Moment hierarchy for a compass-type model on the square-kagome lattice, K = (1, 1, 1)

Spins 1/2 with Pauli matrices σ = (X, Y, Z) sit on the infinite square-kagome lattice (corner-sharing triangles around squares and octagons). Its 2D cell has six sites (A1, A2, B1 to B4), and B3(0,1) is B3 shifted by (0,1) cells. Each cell's twelve bonds form three symmetry classes:
class 1, K₁ = 1: x-bonds A1–B2, A1–B3(0,1), A2–B1(1,0), A2–B4 (making three-site paths)
class 2, K₂ = 1: y-bonds A1–B1, A1–B4(0,1), A2–B2, A2–B3(1,0) (making three-site paths)
class 3, K₃ = 1: x-bonds B1–B2, B1–B3, B2–B4, B3–B4 (making squares)
H = Σ K σᵞᵢσᵞⱼ counts each bond once. Here γ is the bond's own axis. Bound the ground-state energy per site, e.

Bounds and proved ranges are rounded outwards (lower ends down, upper ends up), and a tiny safety margin can shift even round values. Gaps and percentages come from the printed numbers.

Let k₁, k₂, k₃ be the means of ⟨σᵞσᵞ⟩ over each class. Then e = (2/3)k₁ + (2/3)k₂ + (2/3)k₃. Squares give a first bound. Products are symmetrized, so that anticommuting strings cancel, and a string outside H is bounded by ±1.
Call A1 site 0 and B2, B3(0,1), B1, B4(0,1) sites 1 to 4, with T₁ = X₀X₁+X₀X₂ and T₂ = Y₀Y₃+Y₀Y₄. For V = 2.2 + T₁ + 0.5 T₂,
  0 ≤ V² = 4.84 + 4.4 T₁ + 2.2 T₂ + T₁² + T₁T₂ + 0.25 T₂².
On average T₁ = 2k₁, T₂ = 2k₂, T₁² ≤ 4, T₁T₂ = 0 and T₂² ≤ 4, so 8.8 k₁ + 4.4 k₂ ≥ −9.84.
Call B1 site 0 and A2(−1,0), A1, B2, B3 sites 1 to 4, with T₁ = X₀X₁, T₂ = Y₀Y₂ and T₃ = X₀X₃+X₀X₄. For V = 2.2 + 0.6 T₁ + T₂ + 0.7 T₃,
  0 ≤ V² = 4.84 + 2.64 T₁ + 4.4 T₂ + 3.08 T₃ + 0.36 T₁² + 1.2 T₁T₂ + 0.84 T₁T₃ + T₂² + 1.4 T₂T₃ + 0.49 T₃².
On average T₁ = k₁, T₂ = k₂, T₃ = 2k₃, T₁² = 1, T₁T₂ = 0, T₁T₃ ≤ 2, T₂² = 1, T₂T₃ = 0 and T₃² ≤ 4, so 2.64 k₁ + 4.4 k₂ + 6.16 k₃ ≥ −9.84.
Multiplying by 0.04329 and 0.1082 and adding gives e ≥ −1.49067 + R, with the remainder R = 0.00007 k₁ + 0.00012 k₂ + 0.00016 k₃ (rounded away from zero). Since k₁ ≥ −1, k₂ ≥ −1 and k₃ ≥ −1, R ≥ −0.00035. So e ≥ −1.4911.

Any state bounds e from above. These repeat a unit along the given cell vectors, perhaps with commuting or disjoint gates on top, so that interval arithmetic can evaluate them on the infinite lattice.
optimized unit | repeated by | e ≤
six unentangled spins | (1,0) (0,1) | −1.3333
six spins with 12 commuting gates exp(−iθSᶻSᶻ), one a bond, in local axes | (1,0) (0,1) | −1.4004
one 12-site cluster | (1,1) (1,−1) | −1.3752
one 14-site and one 10-site cluster joined by five 4-site gates | (2,0) (0,2) | −1.4008

The matrix ⟨P†Q⟩ over any list of operators is positive semidefinite in every state. A ground state averaged over symmetries keeps its energy, so entries can be equated under translations and 4 point operations, and many vanish or coincide by spin symmetries and time reversal. Optimizing over the remaining entries, or moments, is a semidefinite program, whose dual certificate is verified in interval arithmetic. Lists are centred on A1 and B1, with 1 included, and reach is the sum of an operator's sites' distances from the centre, in bonds. For example, with A1, B2, B1, B3(0,1) as sites 0 to 3, the matrix's real part includes
P \ Q | X₀ | X₁ | X₃ | iZ₀Y₂
X₀ | 1 | k₁ | k₁ | k₂
X₁ | k₁ | 1 | ⟨X₁X₃⟩ | 0
X₃ | k₁ | ⟨X₁X₃⟩ | 1 | 0
iZ₀Y₂ | k₂ | 0 | 0 | 1

rung | operators added (how many at each centre) | moments | e ≥ | relative gap to −1.4008 | uncertified k₁, k₂, k₃ | seconds
1 | X, Y, Z to reach 1 (15+15); H's own bond strings to reach 1 (4+4) | 14 | −1.4908 | 6.4% | −0.89, −0.45, −0.89 | <0.1
2 | X, Y, Z to reach 4 (123+123); H's own bond strings to reach 5 (32+30) | 291 | −1.4908 | 6.4% | −0.89, −0.45, −0.89 | 0.1
3 | other Pauli strings on bonds to reach 4 (160+144) | 531 | −1.4110 | 0.73% | −0.93, −0.24, −0.95 | 0.3
4 | products of spins two steps apart to reach 2 (108+99) | 925 | −1.4052 | 0.31% | −0.93, −0.23, −0.95 | 0.7
5 | three-spin products to reach 2 (162+162) | 1358 | −1.4014 | 0.043% | −0.94, −0.21, −0.96 | 2
6 | H's own bond strings to reach 9 (94+94); other Pauli strings on bonds to reach 8 (560+560); products of spins two steps apart to reach 5 (432+414); three-spin products to reach 5 (810+783) | 6962 | −1.4011 | 0.021% | −0.94, −0.21, −0.96 | 86
Three-spin products live on connected triples.

Starting from rung 5's −1.4014, each group of operators is either dropped or extended by one shell, and the extensions' gains were used to choose rung 6:
operators | e ≥ if dropped | next reach (how many) | moments | e ≥ if extended
X, Y, Z | −1.4015 | 5 (183+177) | 1773 | −1.4014
H's own bond strings | −1.4016 | 6 (36+38) | 1473 | −1.4014
other Pauli strings on bonds | −1.4020 | 5 (256+240) | 1626 | −1.4013
products of spins two steps apart | −1.4015 | 3 (180+189) | 1613 | −1.4013
three-spin products | −1.4052 | 3 (378+378) | 1546 | −1.4012

Rung 6 raises the −1.4911 worked out above to −1.4011, with a separate certificate that isn't printed. So −1.4011 ≤ e ≤ −1.4008. Diagonalizing 12 sites with periods (1,1) (1,−1) gives an uncertified −1.4011. Minimizing and maximizing a mean under rung 5 and e ≤ −1.4008 bounds it too.
symmetry-averaged mean | rung 6, uncertified | best trial state | proved range
k₁ | −0.937 | −0.938 | −0.948 to −0.924
k₂ | −0.207 | −0.205 | −0.229 to −0.189
k₃ | −0.957 | −0.958 | −0.965 to −0.947

At other values of K₂, rung 5 and a state with commuting gates, its repeating unit and angles chosen afresh for each row, give these bounds, beside the rung's uncertified means:
K₂ | e ≥ | e ≤ | relative gap | k₁ | k₂ | k₃
0.25 | −1.3376 | −1.3374 | 0.015% | −1.00 | −0.05 | −1.00
0.5 | −1.3501 | −1.3500 | 0.0074% | −0.98 | −0.10 | −0.99
0.75 | −1.3713 | −1.3709 | 0.029% | −0.97 | −0.15 | −0.98
1.25 | −1.4413 | −1.4385 | 0.19% | −0.90 | −0.27 | −0.93
1.5 | −1.4922 | −1.4855 | 0.45% | −0.84 | −0.34 | −0.88
2 | −1.6361 | −1.6073 | 1.8% | −0.66 | −0.53 | −0.73